How few T2′ squares a good lower bound needs

Example 1: the As⁻ ion (singlet), in 6-311G

The As⁻ ion. We keep 6 electrons in 25 localized RHF/6-311G orbitals, and freeze 28 core electrons. Filled in Hartree–Fock: 1 = s(As), 2 = px(As), 3 = py(As). Empty: 4 = pz(As). Outer (empty, and beyond the valence shells): 5–25 = s, s′, s′′, s′′′, px, py, pz, px′, py′, pz′, px′′, py′′, pz′′, px′′′, py′′′, pz′′′, dxy, dyz, dz², dxz, dx²−y² on As.

H is the Hamiltonian in these orbitals, defined by its integrals rounded to doubles, and E₀ is its lowest singlet energy, in this finite basis and not the continuum. Energies are in millihartree, measured from the Hartree–Fock energy, rounded to −2234.05859 hartree. Hartree–Fock means the solution that our iterations reach, which need not be the lowest. Bounds are proved, rounding errors included, and other numbers are only computed. The bounds are rounded outwards, and the windows between them come from the printed numbers, as do percentages. A solve can stop short of its optimum, usually by under 0.1 millihartree, so two solves of the same program can differ slightly.

A lower bound L comes from a semidefinite program that writes H − L as a sum of squares, plus terms that vanish at this electron number and spin. The P, Q and G conditions supply the squares O†O in which O is a sum of terms a_p a_q (P), of terms a†_p a†_q (Q), or of terms a†_p a_q and a constant (G). The T2′ condition supplies (C + u)†(C + u) + (C + v)(C + v)†, whose three-body parts cancel. Here C is a sum of cubic terms a†_p a_q a_r, and u and v are sums of single annihilators. We use the doublet part of T2′, in which C has spin ½ and is a sum of terms E_pq a_r, where E_pq = a†_p↑ a_q↑ + a†_p↓ a_q↓. The dual program minimizes the energy over one- and two-electron density matrices that give the vanishing terms a zero mean and no allowed square a negative one. No real state need have these relaxed density matrices. A square's mean is a quadratic form in its coefficients, so each condition says that this form's matrix has no negative eigenvalue. To write it, we normal-order the terms with respect to Hartree–Fock, and count distinct products of spin-orbital operators as orthonormal.

An upper bound comes from a trial state, for which we try two or more choices of orbitals and starting point, suggested by a rough solve with T2′, and keep the most promising. Apart from the bound, we compute the state's second-order perturbation correction, from a random sample of its terms if there are too many to sum.

A selected-CI trial state of about 100,000 determinants in natural orbitals gives E₀ ≤ −62.68, and second-order perturbation theory would lower its energy by less than 0.01. P, Q and G give E₀ ≥ −75.95, so the window between the bounds is 13.27 wide.

With T2′ in full, E₀ ≥ −63.82, a window of 1.14. The certificate isn't unique, since a conserved quantity such as N̂ times an annihilator can be moved between C and u and v. We move all of those out of C, which makes its coefficients traceless. We count a doublet of squares as one, and call the sum of its squared coefficients its weight. The certificate then has 60 orthogonal T2′ squares that weigh over 1 millihartree, and their weights are 1800000, 490000, 490000, 490000, 94000, 12000, 12000, 12000, 11000, 4000, 3900, 3800, 3800, 3800, 3000, 3000, 3000, 1600, 1000, 890, 780, 780, 700, 430, 370, 320, 310, 110, 84, 76, 41, 29, 26, 25, 24, 22, 22, 21, 14, 13, 11, 8.7, 8.3, 7.4, 6.1, 5.9, 5.4, 5.3, 5.1, 4.7, 4.4, 4.1, 3.9, 3.8, 3.4, 3.2, 2.7, 2.5, 2.2 and 1.7. That count can be set by how many squares our solver starts with (one for each orbital and four more), and need not be what the optimum requires.

A solver that stores the squares themselves pays for each one, so we now limit their number, and leave P, Q and G unlimited. The problem is no longer convex, so these bounds are proved but may not be the best at each rank. Each new square starts from a lowest eigenvector of the whole T2′ matrix at the present relaxed density matrices, and then all the squares are optimized again. We try the ranks 1 to 6, 8, 10 and 13, and stop early if we have 98.5% of the gain of T2′ in full. Eigenvalues are in thousandths. We rotate the squares among themselves so that their u and v are concentrated on few orbitals, and show their largest coefficients, in √hartree, for annihilators of spin up and with the doublet's whole weight. We show them up to rank 6, and at the last rank. E(p,q) is E_pq.

Rank 1. The lowest eigenvalues beforehand are −15.0, −10.9, −8.8, −8.8 and −8.6.
Square 1 weighs 3500 and is led by s(As): v = 0.80 a1 + …, u = −0.32 a5 + 0.16 a7 + …, C = 0.25 E(21,21) a1 + 0.25 E(22,22) a1 + 0.25 E(24,24) a1 + …
This gives E₀ ≥ −70.31, a window of 7.63, and gains 5.64.

Rank 2. The lowest eigenvalues beforehand are −3.1, −2.8, −2.8, −2.7 and −2.2.
Square 1 weighs 4100: u = 0.09 a7 + 0.06 a6 + 0.04 a23 + 0.03 a8 + …, C = −0.29 E(23,17) a4 − 0.27 E(22,16) a4 − 0.27 E(24,15) a4 + …
Square 2 weighs 3500 and is led by s(As): v = 0.66 a1 + …, C = 0.30 E(22,22) a1 + 0.30 E(24,24) a1 + 0.30 E(25,25) a1 + …
This gives E₀ ≥ −69.08, a window of 6.40, and gains 1.23.

Rank 3. The lowest eigenvalues beforehand are −1.6, −1.6, −1.5, −0.8 and −0.4.
Square 1 weighs 4900: u = 0.06 a6 + 0.04 a5 + 0.04 a23 + 0.04 a8 + 0.03 a7 + …, C = −0.31 E(21,15) a3 − 0.31 E(23,17) a4 + 0.31 E(25,16) a3 + …
Square 2 weighs 3300 and is led by s(As): v = 0.62 a1 + …, C = 0.33 E(22,22) a1 + 0.32 E(25,25) a1 + 0.32 E(21,21) a1 + …
Square 3 weighs 2400: v = −0.12 a3 + …, u = 0.44 a13 + 0.26 a10 − 0.15 a12 − 0.09 a16 + …, C = 0.33 E(21,25) a2 − 0.32 E(25,21) a2 − 0.32 E(23,22) a4 + …
This gives E₀ ≥ −68.59, a window of 5.91, and gains 0.49.

Rank 4. The lowest eigenvalues beforehand are −2.0, −1.9, −0.8, −0.7 and −0.6.
Square 1 weighs 4800: u = 0.07 a5 + 0.06 a6 + 0.04 a8 + …, C = −0.30 E(21,15) a3 + 0.30 E(25,16) a3 − 0.29 E(22,17) a3 + …
Square 2 weighs 3600: v = −0.16 a3 + …, u = 0.49 a13 + 0.34 a10 − 0.11 a16 + …, C = 0.40 E(21,25) a2 − 0.40 E(25,21) a2 + 0.38 E(22,23) a4 + …
Square 3 weighs 3300 and is led by s(As): v = 0.60 a1 + …, C = 0.35 E(25,25) a1 + 0.35 E(21,21) a1 + 0.33 E(22,22) a1 + …
Square 4 weighs 2600 and is led by outer px′(As): v = −0.14 a2 + …, u = 0.54 a12 + 0.32 a9 − 0.11 a15 + …, C = 0.35 E(24,23) a4 − 0.35 E(23,24) a4 + 0.30 E(25,21) a3 + …
This gives E₀ ≥ −68.04, a window of 5.36, and gains 0.55.

Rank 5. The lowest eigenvalues beforehand are −2.3, −0.7, −0.5, −0.5 and −0.4.
Square 1 weighs 4600: u = 0.08 a6 + 0.06 a8 + 0.03 a5 + …, C = −0.28 E(22,17) a3 − 0.28 E(21,15) a3 + 0.27 E(25,16) a3 + …
Square 2 weighs 3900: v = −0.17 a3 + …, u = 0.55 a13 + 0.43 a10 − 0.12 a16 + …, C = 0.38 E(22,23) a4 − 0.38 E(23,22) a4 + 0.37 E(21,25) a2 + …
Square 3 weighs 3400: v = −0.16 a2 + …, u = 0.57 a12 + 0.42 a9 + …, C = −0.37 E(23,24) a4 + 0.37 E(24,23) a4 + 0.33 E(25,21) a3 + …
Square 4 weighs 3200 and is led by s(As): v = 0.60 a1 + …, u = 0.13 a7 + …, C = 0.35 E(25,25) a1 + 0.35 E(22,22) a1 + 0.34 E(21,21) a1 + …
Square 5 weighs 1400 and is led by outer pz′(As): u = 0.61 a14 + 0.36 a11 + 0.15 a4 + …, C = −0.18 E(22,23) a3 − 0.18 E(24,23) a2 + 0.17 E(23,24) a2 + …
This gives E₀ ≥ −67.51, a window of 4.83, and gains 0.53.

Rank 6. The lowest eigenvalues beforehand are −0.86, −0.40, −0.35, −0.30 and −0.30.
Square 1 weighs 4600: u = 0.11 a6 + 0.07 a8 + 0.02 a5 + …, C = −0.27 E(21,15) a3 + 0.27 E(25,16) a3 − 0.27 E(22,17) a3 + …
Square 2 weighs 3900: v = −0.16 a3 + …, u = 0.60 a13 + 0.48 a10 − 0.13 a16 + …, C = −0.36 E(25,21) a2 + 0.36 E(21,25) a2 − 0.35 E(23,22) a4 + …
Square 3 weighs 3500 and is led by outer px′(As): v = −0.16 a2 + …, u = 0.61 a12 + 0.47 a9 − 0.13 a15 + …, C = −0.35 E(23,24) a4 + 0.35 E(24,23) a4 + 0.33 E(25,21) a3 + …
Square 4 weighs 2600 and is led by s(As): v = 0.69 a1 + …, u = 0.19 a7 − 0.16 a5 + …, C = 0.30 E(23,23) a1 + 0.29 E(25,25) a1 + 0.29 E(22,22) a1 + …
Square 5 weighs 2300 and is led by outer pz′(As): u = 0.65 a14 + 0.42 a11 + 0.18 a4 + …, C = −0.24 E(22,23) a3 − 0.24 E(24,23) a2 + 0.23 E(23,22) a3 + …
Square 6 weighs 1500 and is led by outer s(As): u = 0.51 a5 − 0.32 a6 − 0.20 a7 − 0.13 a8 + …, C = 0.28 E(22,1) a22 + 0.26 E(24,1) a24 + 0.26 E(25,1) a25 + …
This gives E₀ ≥ −67.23, a window of 4.55, and gains 0.28.

Rank 8. The lowest eigenvalues beforehand are −0.36, −0.32, −0.31, −0.31 and −0.30.
This gives E₀ ≥ −66.40, a window of 3.72, and gains 0.83.

Rank 10. The lowest eigenvalues beforehand are −0.43, −0.42, −0.38, −0.29 and −0.28.
This gives E₀ ≥ −65.04, a window of 2.36, and gains 1.36.

Rank 13. The lowest eigenvalues beforehand are −0.38, −0.27, −0.26, −0.26 and −0.10.
Square 1 weighs 3900 and is led by outer dx²−y²(As): u = 1.93 a25 + …, C = −0.07 E(8,5) a25 − 0.06 E(6,5) a25 + 0.05 E(12,2) a25 + …
Square 2 weighs 3900 and is led by outer dxy(As): u = 1.93 a21 + …, C = −0.06 E(8,5) a21 − 0.06 E(6,5) a21 − 0.05 E(15,9) a21 + …
Square 3 weighs 3800 and is led by outer dxz(As): u = 1.90 a24 + …, C = −0.05 E(8,5) a24 − 0.05 E(6,5) a24 + 0.05 E(12,2) a24 + …
Square 4 weighs 3800 and is led by outer dyz(As): u = 1.90 a22 + …, C = −0.05 E(8,5) a22 − 0.05 E(6,5) a22 + 0.04 E(14,4) a22 + …
Square 5 weighs 3700 and is led by outer dz²(As): u = 1.89 a23 + …, C = −0.05 E(8,5) a23 − 0.05 E(6,5) a23 − 0.05 E(15,9) a23 + …
Square 6 weighs 3000 and is led by outer px′′(As): v = 0.33 a1 + …, u = 1.08 a15 − 0.99 a12 + …, C = 0.06 E(18,15) a5 + 0.06 E(19,16) a5 + 0.06 E(20,17) a5 + …
Square 7 weighs 2900 and is led by outer py′′(As): u = 1.28 a16 − 1.04 a13 + …, C = −0.03 E(23,4) a22 + 0.03 E(22,4) a23 − 0.02 E(15,4) a22 + …
Square 8 weighs 2900 and is led by outer pz′′(As): u = 1.27 a17 − 1.07 a14 + …, C = −0.03 E(15,4) a23 + 0.03 E(23,3) a22 − 0.02 E(22,3) a23 + …
Square 9 weighs 2200 and is led by s(As): v = 0.70 a1 + …, u = −0.22 a8 − 0.21 a6 + 0.15 a7 + …, C = −0.13 E(1,4) a4 − 0.12 E(1,3) a3 − 0.12 E(1,2) a2 + …
Square 10 weighs 1400 and is led by outer s(As): u = 0.74 a5 − 0.22 a7 − 0.21 a6 + …, C = −0.08 E(18,12) a5 − 0.07 E(19,13) a5 − 0.07 E(20,14) a5 + …
Square 11 weighs 1300 and is led by outer px(As): u = 0.57 a9 + 0.32 a12 + 0.21 a15 + 0.21 a18 + …, C = −0.06 E(15,9) a15 − 0.06 E(15,12) a15 − 0.06 E(15,2) a12 + …
Square 12 weighs 970 and is led by outer py(As): u = 0.60 a10 + 0.38 a13 + 0.21 a19 + 0.17 a16 + …, C = 0.07 E(18,3) a18 + 0.06 E(19,3) a19 + 0.06 E(20,3) a20 + …
Square 13 weighs 850 and is led by outer pz(As): u = 0.59 a11 + 0.37 a14 + 0.22 a20 + 0.19 a17 + …, C = −0.06 E(18,17) a12 − 0.05 E(8,5) a17 + 0.05 E(7,5) a17 + …
This gives E₀ ≥ −63.99, a window of 1.31, and gains 1.05.

Of the 12.13 that T2′ can gain, rank 1 gets 46%, rank 6 gets 72% and rank 13 gets 99%.

Example 2: MnCl (singlet), in 6-31G

The definitions and methods carry over from above, with every symbol now referring to this example.

MnCl. Its nuclei are fixed at these points, in Å:
Mn 0 0 −0.882
Cl 0 0 1.298
We keep 14 electrons in 26 localized RHF/6-31G orbitals, and freeze 28 core electrons. Filled in Hartree–Fock: 1 = dx²−y²(Mn), 2 = dyz(Mn), 3 = dxz(Mn), 4 = s(Cl), 5 = pz(Cl), 6 = px(Cl), 7 = py(Cl). Empty: 8 = s(Mn), 9 = dxy(Mn), 10 = dz²(Mn). Outer (empty, and beyond the valence shells): 11–22 = s, px, py, pz, px′, py′, pz′, dxy, dyz, dz², dxz, dx²−y² on Mn; 23–26 = s, px, py, pz on Cl.

Energies are in millihartree, measured from the Hartree–Fock energy, rounded to −1608.90996 hartree.

A selected-CI trial state of about 500,000 determinants in localized orbitals gives E₀ ≤ −235.6, and second-order perturbation theory would lower its energy by 3.0. P, Q and G give E₀ ≥ −346.2, so the window between the bounds is 110.6 wide.

With T2′ in full, E₀ ≥ −247.7, a window of 12.1. The certificate then has 29 orthogonal T2′ squares that weigh over 1 millihartree, and their weights are 3100, 2800, 2800, 2800, 2700, 1800, 1400, 1300, 1300, 1200, 1000, 920, 790, 790, 640, 640, 460, 400, 320, 250, 250, 210, 180, 180, 120, 110, 95, 87 and 10.

Rank 1. The lowest eigenvalues beforehand are −368.8, −368.6, −335.3, −334.9 and −277.1.
Square 1 weighs 3600: v = −0.13 a2 + 0.11 a3 + …, u = 0.23 a13 − 0.11 a10 + 0.11 a19 + …, C = −0.41 E(4,7) a4 − 0.24 E(4,4) a7 + 0.23 E(19,2) a19 + …
This gives E₀ ≥ −326.9, a window of 91.3, and gains 19.3.

Rank 2. The lowest eigenvalues beforehand are −335.4, −312.5, −287.9, −285.2 and −214.2.
Square 1 weighs 3800: v = −0.11 a3 + 0.10 a14 + …, u = 0.29 a10 + 0.21 a14 − 0.08 a11 + …, C = 0.29 E(4,5) a4 + 0.25 E(4,4) a5 + 0.19 E(20,10) a20 + …
Square 2 weighs 3500: v = 0.16 a2 − 0.07 a12 − 0.06 a13 + …, u = −0.14 a13 − 0.14 a12 + …, C = 0.26 E(4,7) a4 − 0.20 E(19,2) a19 − 0.20 E(4,5) a4 + …
This gives E₀ ≥ −301.0, a window of 65.4, and gains 25.9.

Rank 3. The lowest eigenvalues beforehand are −177.8, −137.8, −120.1, −75.3 and −47.9.
Square 1 weighs 3400: v = −0.14 a2 + 0.08 a12 + …, u = 0.15 a12 + 0.14 a13 + 0.07 a2 + …, C = −0.27 E(4,7) a4 + 0.20 E(18,9) a21 + 0.20 E(19,2) a19 + …
Square 2 weighs 2900: v = 0.15 a3 + 0.08 a6 + …, u = −0.09 a12 − 0.08 a20 − 0.06 a3 + …, C = −0.26 E(4,5) a4 − 0.19 E(4,4) a5 + 0.19 E(22,1) a19 + …
Square 3 weighs 2900: v = 0.11 a5 + 0.09 a14 + …, u = 0.37 a10 + 0.27 a14 − 0.12 a20 + …, C = 0.19 E(20,10) a20 − 0.16 E(21,20) a3 − 0.16 E(19,20) a2 + …
This gives E₀ ≥ −291.1, a window of 55.5, and gains 9.9.

Rank 4. The lowest eigenvalues beforehand are −39.8, −26.8, −24.8, −20.3 and −19.6.
Square 1 weighs 3200: v = 0.09 a8 − 0.05 a5 + …, u = 0.20 a10 − 0.07 a20 − 0.07 a8 + …, C = 0.26 E(4,4) a4 + 0.24 E(4,5) a4 + 0.22 E(23,23) a4 + …
Square 2 weighs 3100: v = −0.14 a2 + 0.08 a13 + …, u = 0.19 a13 + 0.08 a12 + 0.08 a21 + …, C = −0.30 E(4,7) a4 + 0.20 E(19,2) a19 + 0.18 E(18,9) a21 + …
Square 3 weighs 3000: v = −0.15 a3 + 0.08 a12 − 0.08 a6 + …, u = 0.19 a12 + 0.06 a3 + …, C = 0.20 E(21,3) a21 + 0.19 E(4,5) a4 − 0.19 E(22,1) a19 + …
Square 4 weighs 2100 and is led by outer pz(Mn): v = 0.43 a5 − 0.22 a4 + …, u = 0.49 a14 + 0.24 a10 − 0.19 a17 + …, C = 0.10 E(20,1) a22 + 0.10 E(20,9) a18 + 0.10 E(2,2) a20 + …
This gives E₀ ≥ −285.0, a window of 49.4, and gains 6.1.

Rank 5. The lowest eigenvalues beforehand are −20.7, −19.4, −16.9, −15.3 and −15.0.
Square 1 weighs 3100: v = 0.08 a8 + …, u = 0.17 a10 − 0.10 a20 − 0.06 a8 − 0.05 a19 + …, C = 0.29 E(4,4) a4 + 0.25 E(4,5) a4 + 0.24 E(23,23) a4 + …
Square 2 weighs 3000: v = −0.12 a2 + 0.09 a13 + …, u = 0.21 a13 + 0.09 a19 + 0.08 a12 + …, C = −0.29 E(4,7) a4 + 0.19 E(18,9) a21 + 0.18 E(22,1) a21 + …
Square 3 weighs 2700: v = −0.14 a3 − 0.09 a6 + 0.08 a12 − 0.08 a2 + …, u = 0.18 a12 + …, C = 0.19 E(4,5) a4 + 0.17 E(4,6) a4 + 0.16 E(21,3) a21 + …
Square 4 weighs 2100 and is led by outer pz(Mn): v = 0.43 a5 − 0.20 a4 + …, u = 0.50 a14 + 0.25 a10 − 0.20 a17 + …, C = 0.12 E(20,1) a22 + 0.12 E(20,9) a18 + 0.10 E(2,2) a20 + …
Square 5 weighs 1900 and is led by outer dxz(Mn): v = 0.25 a6 − 0.20 a7 + …, u = 0.90 a21 − 0.68 a19 + …, C = −0.06 E(3,3) a3 − 0.05 E(9,9) a3 − 0.05 E(10,10) a3 + …
This gives E₀ ≥ −280.5, a window of 44.9, and gains 4.5.

Rank 6. The lowest eigenvalues beforehand are −19.8, −17.1, −15.2, −14.8 and −14.5.
Square 1 weighs 3000: v = 0.09 a8 + 0.04 a14 + …, u = 0.14 a10 − 0.11 a20 − 0.06 a8 + …, C = 0.30 E(4,4) a4 + 0.24 E(23,23) a4 + 0.24 E(4,5) a4 + …
Square 2 weighs 2600: v = −0.11 a2 + 0.10 a13 + …, u = 0.20 a13 + 0.06 a12 + 0.05 a25 + …, C = −0.28 E(4,7) a4 − 0.16 E(15,12) a12 − 0.15 E(23,25) a4 + …
Square 3 weighs 2600: v = −0.12 a3 + 0.08 a12 − 0.08 a6 − 0.07 a2 + …, u = 0.18 a12 + …, C = 0.21 E(4,5) a4 + 0.18 E(4,6) a4 + 0.16 E(22,2) a22 + …
Square 4 weighs 2100 and is led by outer pz(Mn): v = 0.43 a5 + …, u = 0.51 a14 + 0.26 a10 − 0.20 a20 − 0.20 a17 + …, C = 0.14 E(20,1) a22 + 0.14 E(20,9) a18 + 0.11 E(18,10) a18 + …
Square 5 weighs 2100 and is led by outer dxz(Mn): v = 0.32 a6 + …, u = 1.21 a21 + …, C = −0.08 E(3,3) a3 + 0.07 E(18,1) a22 − 0.07 E(10,10) a3 + …
Square 6 weighs 2100 and is led by outer dyz(Mn): v = 0.33 a7 + …, u = 1.20 a19 + …, C = −0.07 E(2,2) a2 − 0.07 E(10,10) a2 − 0.07 E(22,9) a18 + …
This gives E₀ ≥ −275.7, a window of 40.1, and gains 4.8.

Rank 8. The lowest eigenvalues beforehand are −15.7, −15.3, −15.1, −14.3 and −14.0.
This gives E₀ ≥ −264.3, a window of 28.7, and gains 11.4.

Rank 10. The lowest eigenvalues beforehand are −17.6, −16.4, −15.4, −13.1 and −12.1.
This gives E₀ ≥ −257.2, a window of 21.6, and gains 7.1.

Rank 13. The lowest eigenvalues beforehand are −15.0, −14.3, −12.3, −11.0 and −9.3.
Square 1 weighs 3000 and is led by outer dz²(Mn): v = −0.41 a4 + …, u = 1.61 a20 + …, C = 0.07 E(20,10) a10 − 0.06 E(10,10) a10 + 0.06 E(19,2) a10 + …
Square 2 weighs 2900 and is led by outer dyz(Mn): u = 1.59 a19 + …, C = −0.07 E(2,2) a2 + 0.07 E(19,2) a2 − 0.06 E(10,10) a2 + …
Square 3 weighs 2800 and is led by outer dxz(Mn): u = 1.59 a21 + …, C = −0.07 E(3,3) a3 + 0.07 E(21,3) a3 − 0.06 E(21,21) a3 + …
Square 4 weighs 2800 and is led by outer dxy(Mn): u = 1.61 a18 + …, C = −0.07 E(9,9) a9 + 0.07 E(18,9) a9 − 0.06 E(1,1) a9 + …
Square 5 weighs 2700 and is led by outer dx²−y²(Mn): u = 1.61 a22 + …, C = −0.07 E(1,1) a1 + 0.07 E(22,1) a1 − 0.06 E(9,9) a1 + …
Square 6 weighs 2000: v = 0.08 a10 − 0.06 a8 − 0.04 a11 + …, u = −0.07 a11 − 0.05 a10 + …, C = −0.18 E(25,23) a7 − 0.18 E(24,23) a6 − 0.17 E(26,23) a5 + …
Square 7 weighs 1700 and is led by s(Cl): v = 0.79 a4 + …, u = −0.66 a14 + 0.43 a17 + 0.24 a11 + 0.22 a26 + …, C = −0.06 E(4,4) a5 − 0.06 E(5,5) a5 − 0.05 E(26,26) a5 + …
Square 8 weighs 1600: v = 0.08 a7 + 0.07 a2 − 0.07 a13 − 0.05 a3 + …, u = −0.04 a16 + …, C = −0.18 E(4,6) a4 + 0.13 E(4,7) a4 − 0.12 E(23,24) a4 + …
Square 9 weighs 1600: v = 0.06 a12 − 0.05 a3 − 0.04 a2 + …, u = 0.05 a8 + 0.03 a15 + …, C = 0.18 E(4,6) a4 − 0.11 E(23,5) a23 + 0.11 E(23,24) a4 + …
Square 10 weighs 1400 and is led by pz(Cl): v = 0.50 a5 + …, u = 0.14 a10 + 0.11 a14 + 0.11 a11 + …, C = −0.13 E(25,25) a5 − 0.13 E(26,7) a25 − 0.13 E(24,24) a5 + …
Square 11 weighs 1200 and is led by px(Cl): v = 0.36 a6 + 0.26 a7 + 0.09 a3 + …, C = −0.12 E(24,4) a23 − 0.12 E(25,25) a6 − 0.12 E(26,26) a6 + …
Square 12 weighs 960 and is led by outer py(Mn): v = 0.19 a7 − 0.15 a6 + …, u = 0.49 a13 − 0.38 a16 + 0.10 a25 + …, C = −0.08 E(4,4) a7 − 0.08 E(25,6) a24 − 0.07 E(23,23) a7 + …
Square 13 weighs 810 and is led by outer px(Mn): v = 0.12 a7 + …, u = 0.52 a12 − 0.40 a15 + …, C = 0.05 E(12,8) a8 − 0.05 E(20,10) a15 − 0.04 E(18,9) a15 + …
This gives E₀ ≥ −252.8, a window of 17.2, and gains 4.4.

Of the 98.5 that T2′ can gain, rank 1 gets 20%, rank 6 gets 72% and rank 10 gets 90%.